Ground-state energy in 24 dimensions of jellium with the Riesz repulsion 1/r²

Identical classical particles lie in 24 dimensions at mean density 1, with the pair energy v(r) = 1/r². A uniform neutralizing background removes the k = 0 Fourier component. Bound e₀, the infimum of the energy per particle e over all periodic configurations, with any cell and any number of particles in it.

Bounds are rounded outwards (lower ones down, upper ones up). Gaps come from the printed bounds.

The potential is a mixture of Gaussians, v = ∫ exp(−τr²) dμ with dμ = dτ. Each is positive and has a positive transform, so it contributes at least the larger of 0 and [(π/τ)¹² − 1]/2, before the background is subtracted. So split v at τ = π into the narrow part s = exp(−πr²)/r² and the wide part w, with ŵ(k) = ∫₀^π (π/τ)¹² exp(−π²k²/τ) dμ. Poisson summation gives
e = b + ½ Σ n s(r) + ½ Σ m ŵ(k),
where n is the mean number of partners at distance r, m ≥ 0 is the Bragg intensity at |k| > 0 (1 for each reciprocal vector of a lattice), and transforms use exp(−2πik·x). Both sums are nonnegative, as in Onsager's argument, so e₀ ≥ b = [−ŝ(0) − w(0)]/2 ≈ (−0.285599 − 3.141593)/2, which rounds down to −1.713596.

Crystals, with both sums taken over all shells and their tails bounded:
crystal | first two r (n) | ½ Σ n s | first two k (m) | ½ Σ m ŵ | e, at most
Leech | 2 (196560), 2.449 (1.68×10⁷) | 0.095095 | 2 (196560), 2.449 (1.68×10⁷) | 0.282235 | −1.33626
D₂₄⁺ | 1.414 (1104), 2 (170064) | 0.59911 | 1.414 (1104), 2 (170064) | 10.11201 | 8.99753
D₂₄* | 1.029 (48), 1.456 (1104) | 1.30964 | 1.374 (1104), 1.943 (170064) | 19.49814 | 19.09419
D₂₄ | 1.374 (1104), 1.943 (170064) | 0.950966 | 1.029 (48), 1.456 (1104) | 498.085349 | 497.32272
ℤ²⁴ | 1 (48), 1.414 (1104) | 1.87077 | 1 (48), 1.414 (1104) | 940.89763 | 941.05481

The sums can't both be small. For any radial Schwartz function g, Σ n g(r) − Σ m ĝ(k) = ĝ(0) − g(0), so g ≤ s and ĝ ≥ −ŵ give Cohn and Kumar's bound e₀ ≥ b + [ĝ(0) − g(0)]/2. One shell, the same in r and k, satisfies this identity for every cubic in x = πr² times e⁻ˣ if x² − 21x + 91 = 0 and n = m = eˣ/((1/6)x − 1). The larger root is x = 14.89, so r = 2.1769 and n = 1972000. A cubic can thus gain at most (1972000/2)(7.224×10⁻⁸ + 1.776×10⁻⁷), which rounds up to 0.247. With x = πr² and y = πk², the transform takes x, x², x³ times e⁻ˣ to 12 − y, 156 − 26y + y², 2184 − 546y + 42y² − y³ times e⁻ʸ. So
g = (−0.448 − 0.0481x + 0.0166x² − 0.000702x³) e⁻ˣ has
ĝ = (0.031232 − 0.000208y − 0.012884y² + 0.000702y³) e⁻ʸ.
Interval arithmetic proves both inequalities for this pair, which gains 0.239616: e₀ ≥ −1.48.

Optimized polynomials, verified in the same way. Gaps are relative to the correlation energy, 1.336, by which the upper bound undercuts the 0 of uncorrelated particles. The shells (uncertified) are the first with a weight over 0.001 in the relaxed optimum, the cheapest n, m ≥ 0 that obey Poisson's formula to that degree. No configuration need have them.
degree | r (n) | k (m) | lower bound | gap | seconds
3 | 2.177 (1.97×10⁶) | 2.177 (1.97×10⁶) | −1.468 | 9.9% | 0.06
7 | 2.073 (5.25×10⁵), 2.66 (1.70×10⁸) | 2.073 (5.25×10⁵), 2.66 (1.70×10⁸) | −1.3907 | 4.1% | 0.1
11 | 2.032 (3.07×10⁵), 2.543 (4.85×10⁷) | 2.032 (3.07×10⁵), 2.543 (4.85×10⁷) | −1.3603 | 1.8% | 0.1
19 | 2.007 (216714), 2.471 (2.15×10⁷) | 2.007 (216714), 2.471 (2.15×10⁷) | −1.34169 | 0.41% | 0.2
31 | 2.001 (198798), 2.452 (1.73×10⁷) | 2.001 (198798), 2.452 (1.73×10⁷) | −1.33787 | 0.12% | 0.3
So −1.33787 ≤ e₀ ≤ −1.33626. Cohn, Kumar, Miller, Radchenko and Viazovska proved the Leech lattice optimal for every Gaussian, so it is the true ground state here.

On the Leech crystal, the slack n (s − g)/2 or m (ŵ + ĝ)/2 of the last g is shared as 0.1% at r = 2, 0.3% at r = 2.449, 0.7% at r = 2.828, 0.1% at k = 2, 0.3% at k = 2.449, 0.7% at k = 2.828 and 97.8% farther out.

With the g of degree 31, Σ n (s − g) is at most twice the gap of 0.00161 in any configuration at least as good as the best crystal here. For r ≤ 1.6, s − g ≥ 0.00019, so a particle averages at most 17 partners there, where an ideal gas has 153. For r ≤ 1.8, s − g ≥ 6.7×10⁻⁶, so a particle averages at most 481 partners there, where an ideal gas has 2600.